Delsarte–Yudin bounds for 24 pure states on ℂP² with the Gaussian core exp(−6r²)

N = 24 pure states of a system with 3 levels act as classical particles. Unit vectors x and y have the distance r = √(1 − |⟨x,y⟩|²). The energy E sums exp(−6r²) over all 276 pairs, and E₀ is its minimum.

Bounds are rounded outwards (lower ones down, upper ones up). Gaps come from the printed bounds.

With t = |⟨x,y⟩|², a pair has f(t) = exp(6t − 6). The zonal polynomials of ℂP² are P₁ = (3t − 1)/2, P₂ = (10t² − 8t + 1)/3, P₃ = (35t³ − 45t² + 15t − 1)/4, P₄ = (126t⁴ − 224t³ + 126t² − 24t + 1)/5, … By the addition theorem, each structure factor S_k = 1 + (1/12) Σ_pairs P_k(t) is a sum of squares. For h = Σ c_k P_k,
E = 288 c₀ − 12 h(1) + Σ_pairs (f − h) + 12 Σ_(k≥1) c_k S_k,
so E₀ ≥ 288 c₀ − 12 h(1) if h ≤ f and c₁, c₂, … ≥ 0.

Where should h touch f? The uniform moments are ⟨t^j⟩ = 1/3, 1/6, 1/10, 1/15, … If S₁ to S_m vanished, a particle's 23 partners would have Σ t^j = 24⟨t^j⟩ − 1 = 7, 3, 7/5, 3/5, … up to j = m. Rule m, the Gauss or Radau quadrature for these sums, puts w partners at each root t of a polynomial. As f's derivatives are nonnegative, its Hermite interpolant there is an h ≤ f. Each has c_k ≥ 0, and proves E₀ ≥ 12 Σ w f. The last column is the rule's own 1 + Σ w P_(m+1)(t), which no real configuration can make negative. All entries are calculated from the unrounded t and w.
m | polynomial | t (w) | f(t) | lower bound | S_(m+1)
1 | 23t − 7 | 7/23 (23) | 0.01539 | 4.24 | −2.9
2 | t(7t − 3) | 0 (6.67), 3/7 (16.33) | 0.002479, 0.03243 | 6.555 | −1.0
3 | 25t² − 14t + 1 | 0.084 (10.07), 0.476 (12.93) | 0.004104, 0.04310 | 7.182 | 1.6
At m = 4, the rule has a root outside (0, 1). Rule 3 has S₅ = 2.1, S₆ = −0.31, S₇ = 1.1, S₈ = 1.4, S₉ = 1.0.

For an explicit h of degree 3, round the nodes to 0.1, 0.1, 0.5, 0.5 (doubled where h is tangent). Calculated unrounded and shown to 5 decimals, f's divided differences are
order 0: 0.00452, 0.00452, 0.04979, 0.04979
order 1: 0.0271, 0.11318, 0.29872
order 2: 0.21519, 0.46387
order 3: 0.62168
h = 0.00452 + 0.0271(t − 0.1) + 0.21519(t − 0.1)² + 0.62168(t − 0.1)²(t − 0.5)
= 0.00085 + 0.05245t − 0.21999t² + 0.62168t³
= 0.04384 + 0.16631 P₁ + 0.1738 P₂ + 0.07105 P₃.
Here f − h = (t − 0.1)²(t − 0.5)² f⁽⁴⁾(ξ)/24 ≥ 0, h(1) = 0.455 and E₀ ≥ 7.16.

Rule 3 violates S₆ ≥ 0. Linear programs go further, with h ≤ f proved in interval arithmetic.
degree | k > 3 held at S_k ≈ 0 | nearest shells t (w) with w ≥ 0.01, uncertified | lower bound | next S_k ≤ −0.002 (k ≤ 16) | seconds
6 | 6 | 0 (1.06), 0.099 (9.22), 0.478 (12.72) | 7.197 | – | 0.03

The best of 1000 numerical descents has, numerically, 5 kinds of site (6 + 6 + 6 + 3 + 3), with t from 0.0002 to 0.557. Its verified energy gives 7.197 ≤ E₀ ≤ 7.331. Relative to the upper bound, the gap is 42% at degree 1, 11% at 2, 2.0% at 3 and 1.8% at 6.

Of the remaining gap of 0.134, Σ (f − h) supplies 57.7% (all shares are uncertified, and from unrounded values). Here the trial's pairs are assigned to the relaxed optimum's nearest shell in t:
r | partners, relaxed | partners, trial | share of gap
0.722 | 12.7 | 12.25 | 41.7%
0.949 | 9.22 | 7.25 | 14.8%
1.000 | 1.06 | 3.5 | 1.2%
The S_k supply 42.3%. Forbidding P_k at degree 6 adds the last column to the relative gap. A 0 means zero within the solvers' tolerance.
k | c_k | relaxed S_k | trial S_k | share of gap | loss
1 | 0.159 | 0 | 1.0×10⁻⁵ | under 0.1% | 84%
2 | 0.162 | 0 | 0.0034 | 5.0% | 36%
3 | 0.0618 | 0 | 0.015 | 8.4% | 8.3%
4 | 0 | 1.7 | 1.9 | 0% | 0
5 | 0 | 1.9 | 1.2 | 0% | 0
6 | 0.00420 | 0 | 0.76 | 28.9% | 0.20%

No slack term can exceed the gap, so a ground state has every r ≥ 0.4 (by interval bounds on the last f − h; the trial's least is 0.665) and S₁ ≤ 0.134/(12c₁) ≤ 0.071.